Glauber dynamics of a lattice gas on the diamond lattice

Every site of the diamond lattice (each site has 4 neighbours) has a particle (●) or none (○). A configuration's weight has a factor 1/3 per bond with both ends occupied and 1/2 per particle. At rate 1 each site is redrawn given the rest. Bound the generator's least nonzero decay rate Δ, for all large periodic systems whose sides are multiples of 6 cells.

All bounds and ranges are rounded outwards (lower limits down, upper ones up). The percentage width comes from the printed bounds.

Dobrushin's bound. A one-site difference between two coupled copies heals at rate 1. It spreads to a neighbour no faster than its influence, the total variation by which it changes that neighbour's law. So Δ ≥ 1 − Σ influence. Throughout, outside neighbours are treated as independent, even if shared or adjacent, which only adds cases. A site's law, as one neighbour (the partner) changes, with one row for each value of its odds:
other neighbours | odds ●:○ without the partner | P(●) if the partner is ●, ○ | influence
●●● | 1:54 | 1/163, 1/55 | 108/8965
●●○ | 1:18 | 1/55, 1/19 | 36/1045
●○○ | 1:6 | 1/19, 1/7 | 12/133
○○○ | 1:2 | 1/7, 1/3 | 4/21
Here 1 − (4·4/21) gives Δ ≥ 5/21.

Pairs. Minus the generator is a sum H of projectors hₓ = 1 − (conditional average over site x), which commute unless adjacent, so H² ≥ H + Σ{h,h′} over bonds. Also {h,h′} ≥ −c(h + h′), with c the two sites' maximal correlation given the rest. The largest distinct values:
their odds without each other | joint weights | c²
1:2, 1:2 | [[1,6], [6,12]] | 24²/(7·18·7·18) = 16/441
So the largest c equals the largest influence, and this gains nothing on Dobrushin.

The coefficient of h may depend on the other sites, which h leaves alone. An exact check shows {h,h′} + ah + a′h′ ≥ 0 with these a, listed by the site's odds without its partner, for partner ●, ○:
1:54 → 0.16, 0.02; 1:18 → 0.2, 0.04; 1:6 → 0.28, 0.08; 1:2 → 0.38, 0.16
Over its bonds, a site's a add up to 4·0.16 = 0.64 amid ●●●●; 0.02 + 3·0.2 = 0.62 amid ●●●○; 2·0.04 + 2·0.28 = 0.64 amid ●●○○; 3·0.08 + 0.38 = 0.62 amid ●○○○; 4·0.16 = 0.64 amid ○○○○. The largest possible sum is 0.64, so Δ ≥ 0.36.

Clusters. A semidefinite program shares the products in H² among the bonds and the connected sets of k sites, so that each set's Σb{h,h′} + Σah is ≥ 0 for every boundary. Then Δ ≥ 1 − Σa, summed over the sets that contain a site.
k | shapes | boundary cases | Δ ≥ (each a constant) | Δ ≥ (each a depends on the neighbours) | unknowns in the latter | seconds
2 | 1 | 10 | 0.238 | 0.392 | 8 | 0.03
3 | 1 | 40 | 0.301 | 0.413 | 27 | 0.09
4 | 2 | 128 | 0.361 | 0.430 | 50 | 1
5 | 3 | 519 | 0.416 | 0.448 | 105 | 25
Without the positive products of non-neighbours, k = 5 gives 0.407.

Upper bound. Δ ≤ ⟨H²⟩/⟨H⟩ for any test function. Take Σεₓuₓ, with u = 1, 0 on ●, ○ and ε alternating in sign. With dₓ = hₓuₓ, the ratio is 1 + 2Σ_bonds Re(ε*ε′)⟨dd′⟩/Σ_sites |ε|²⟨d²⟩. Each average lies between its extremes over all boundary conditions of a surrounding patch:
patch | ⟨d²⟩ | ⟨dd′⟩ | Δ ≤
8 sites (0.01 s) | 0.118 to 0.203 | 0.0139 to 0.0355 | 0.727
10 sites (0.01 s) | 0.119 to 0.197 | 0.0139 to 0.0344 | 0.718
14 sites (0.02 s) | 0.119 to 0.176 | 0.0142 to 0.0317 | 0.678
20 sites (0.5 s) | 0.122 to 0.162 | 0.0145 to 0.0275 | 0.642
Per cell, the last is 1 + (−8·0.0145)/(2·0.162). So 0.448 ≤ Δ ≤ 0.642, a width of 30% of the upper bound.